Ground-state bootstrap of coupled anharmonic modes

On the whole of ℝ³, with ħ = 1, H = ½(p_x² + p_y² + p_z²) + V and
  V = x² + 0.1x⁴ + y² + 0.25y⁴ + 0.5z² + z⁴ + 0.5x²yz − 0.25xy − 0.25xyz − 0.1xz.
Bound the ground energy E₀ on both sides.

Bounds, including derived ones, are rounded outwards (lower ones down, upper ones up). Widths, growth factors and percentages come from the printed numbers, and keep two significant digits.

The partial derivatives of V are
  V_x = 0.4x³ + xyz − 0.25yz + 2x − 0.25y − 0.1z
  V_y = 0.5x²z + y³ − 0.25xz − 0.25x + 2y
  V_z = 0.5x²y + 4z³ − 0.25xy − 0.1x + z
Stationarity, ⟨[H, O]⟩ = 0, gives
  O = xp_x: ⟨p_x²⟩ = 0.4⟨x⁴⟩ + ⟨x²yz⟩ − 0.25⟨xyz⟩ + 2⟨x²⟩ − 0.25⟨xy⟩ − 0.1⟨xz⟩
  O = yp_y: ⟨p_y²⟩ = 0.5⟨x²yz⟩ + ⟨y⁴⟩ − 0.25⟨xyz⟩ − 0.25⟨xy⟩ + 2⟨y²⟩
  O = zp_z: ⟨p_z²⟩ = 0.5⟨x²yz⟩ + 4⟨z⁴⟩ − 0.25⟨xyz⟩ − 0.1⟨xz⟩ + ⟨z²⟩
  O = p_x: 0.4⟨x³⟩ + ⟨xyz⟩ − 0.25⟨yz⟩ + 2⟨x⟩ − 0.25⟨y⟩ − 0.1⟨z⟩ = 0
  O = p_y: 0.5⟨x²z⟩ + ⟨y³⟩ − 0.25⟨xz⟩ − 0.25⟨x⟩ + 2⟨y⟩ = 0
So E₀ = ⟨ε⟩, with ε = 0.3x⁴ + 1.5x²yz + 0.75y⁴ + 3z⁴ − 0.625xyz + 2x² − 0.5xy − 0.2xz + 2y² + z².

Every state has ⟨O†O⟩ ≥ 0, and the ground state also has ⟨O†[H, O]⟩ ≥ 0, as O cannot lower its energy. For O = ∂_x + W, with a polynomial W, these are ⟨P⟩ ≥ 0 and ⟨N⟩ ≥ 0, where
  P = xV_x + W² − W_x, N = ½V_xx − 2WV_x + 0.5|∇W|², and likewise in the other variables.

From below:
  O = ∂_x − 0.1 + 1.3x − 0.1y + 0.1y² + 0.1yz + 0.2z²: P₁ = 0.4x⁴ + x²yz + 0.01y⁴ + 0.02y³z + 0.05y²z² + 0.04yz³ + 0.04z⁴ + 0.26xy² + 0.01xyz + 0.52xz² − 0.02y³ − 0.02y²z − 0.04yz² + 3.69x² − 0.51xy − 0.1xz − 0.01y² − 0.02yz − 0.04z² − 0.26x + 0.02y − 1.29
  O = ∂_y − 0.1x + 1.4y − 0.1xy − 0.1xz: P₂ = 0.01x²y² + 0.52x²yz + 0.01x²z² + y⁴ + 0.02x²y + 0.02x²z − 0.28xy² − 0.53xyz + 0.01x² − 0.53xy + 3.96y² + 0.1x − 1.4
  O = ∂_z + 1.4z − 0.1xy − 0.1xz: P₃ = 0.01x²y² + 0.52x²yz + 0.01x²z² + 4z⁴ − 0.53xyz − 0.28xz² − 0.1xz + 2.96z² + 0.1x − 1.4
  ε − 0.5P₁ − 0.5P₂ − 0.5P₃ = 0.1x⁴ − 0.01x²y² + 0.48x²yz − 0.01x²z² + 0.245y⁴ − 0.01y³z − 0.025y²z² − 0.02yz³ + 0.98z⁴ − 0.01x²y − 0.01x²z + 0.01xy² − 0.1xyz − 0.12xz² + 0.01y³ + 0.01y²z + 0.02yz² + 0.15x² + 0.02xy − 0.1xz + 0.025y² + 0.01yz − 0.46z² + 0.03x − 0.01y + 2.045
This is 1.97 plus a sum of squares, whose exact Gram matrix has size 9.
Hence E₀ ≥ 1.97.

From above:
  O = ∂_x + 1.6x: N₄ = −1.28x⁴ − 3.2x²yz + 0.8xyz − 5.8x² + 0.8xy + 0.32xz + 0.5yz + 2.28
  O = ∂_y + 1.8y: N₅ = −1.8x²yz − 3.6y⁴ + 0.9xyz + 0.9xy − 5.7y² + 2.62
  O = ∂_z + 2.6z: N₆ = −2.6x²yz − 20.8z⁴ + 1.3xyz + 0.52xz + 0.8z² + 3.88
  −ε − 0.36N₄ − 0.33N₅ − 0.21N₆ − 0.05V_x − 0.02V_y + 0.02V_z = 0.1608x⁴ + 0.792x²yz + 0.438y⁴ + 1.368z⁴ − 0.02x³ + 0.01x²y − 0.01x²z − 0.283xyz − 0.02y³ + 0.08z³ + 0.088x² − 0.09xy − 0.0194xz − 0.119y² − 0.1675yz − 1.168z² − 0.097x − 0.0275y + 0.025z − 2.5002
This is −2.9 plus a sum of squares, whose exact Gram matrix has size 10.
Hence E₀ ≤ 2.9.

Give weight 1 to x, y and z and weight 2 to each momentum. Both conditions, for all O up to a total weight, and stationarity, for products of two such O, form a semidefinite program in the moments. Its least and greatest ⟨H⟩ bound E₀, and its duals are checked exactly. The width between the bounds is relative to the zero-point energy, E₀ − min V ≈ 2.32.

constraints | free moments | lower | upper | width | seconds
⟨V⟩ with position moments only | 34 | −0.0001 | none | — | 0.03
weight 2, without ⟨O†[H, O]⟩ ≥ 0 | 28 | 2.05 | none | — | 0.03
weight 2 (13 operators) | 46 | 2.05 | 2.81 | 0.33 | 0.07
weight 3 (32 operators) | 134 | 2.3224 | 2.342 | 0.0084 | 1
weight 4 (71 operators) | 263 | 2.3237998 | 2.32401 | 9.1×10⁻⁵ | 18

Trial states give E₀ ≤ 2.3273 (Hartree product) and E₀ ≤ 2.3238055 (24 oscillator states a variable). The bootstrap's upper bound passes the first at weight 4.

With constraints left out at weight 3, each bound's distance from the opposite end of the best interval, [2.3237998, 2.3238055], grows by the factor in brackets:

restriction | lower | upper
momenta appear in no product | 2.3196 (×3.0) | 2.69 (×20)
⟨O†[H, O]⟩ ≥ 0 only to weight 2, stationarity kept | 2.05 (×190) | 2.81 (×27)
⟨O†O⟩ only to weight 2 | 2.05 (×190) | 2.80 (×26)

The same constraints bound other means. The further columns are uncertified.

mean of | certified at weight 3 | a loose optimum at weight 2, without ⟨O†[H, O]⟩ ≥ 0 | Hartree product state
x | [−0.0026, −0.0008] | −0.00039 | 0 within 10⁻⁴
y | [−0.0013, 0.0015] | 0.00050 | 0 within 10⁻⁴
z | [−0.006, 0.008] | 0.00099 | 0 within 10⁻⁴
x² | [0.3254, 0.3274] | 0.36 | 0.32
y² | [0.2957, 0.2987] | 0.34 | 0.30
z² | [0.2503, 0.2600] | 0.34 | 0.26
xy | [0.0138, 0.0155] | 0.021 | 0 within 10⁻⁴
yz | [−0.0084, −0.0053] | −0.0046 | 0 within 10⁻⁴
xz | [0.0024, 0.0048] | 0.0072 | 0 within 10⁻⁴

The covariance of x and y is in [0.0137, 0.0156], so they are correlated. A Gaussian with variances 0.32, 0.29 and 0.25 gives E₀ ≤ 2.3380, above the best upper bound by 0.61% of the zero-point energy. The harmonic approximation min V + ½Σω, with min V ≈ 0 and ω ≈ 0.99, 1.33, 1.50, gives 1.91, which is provably too low.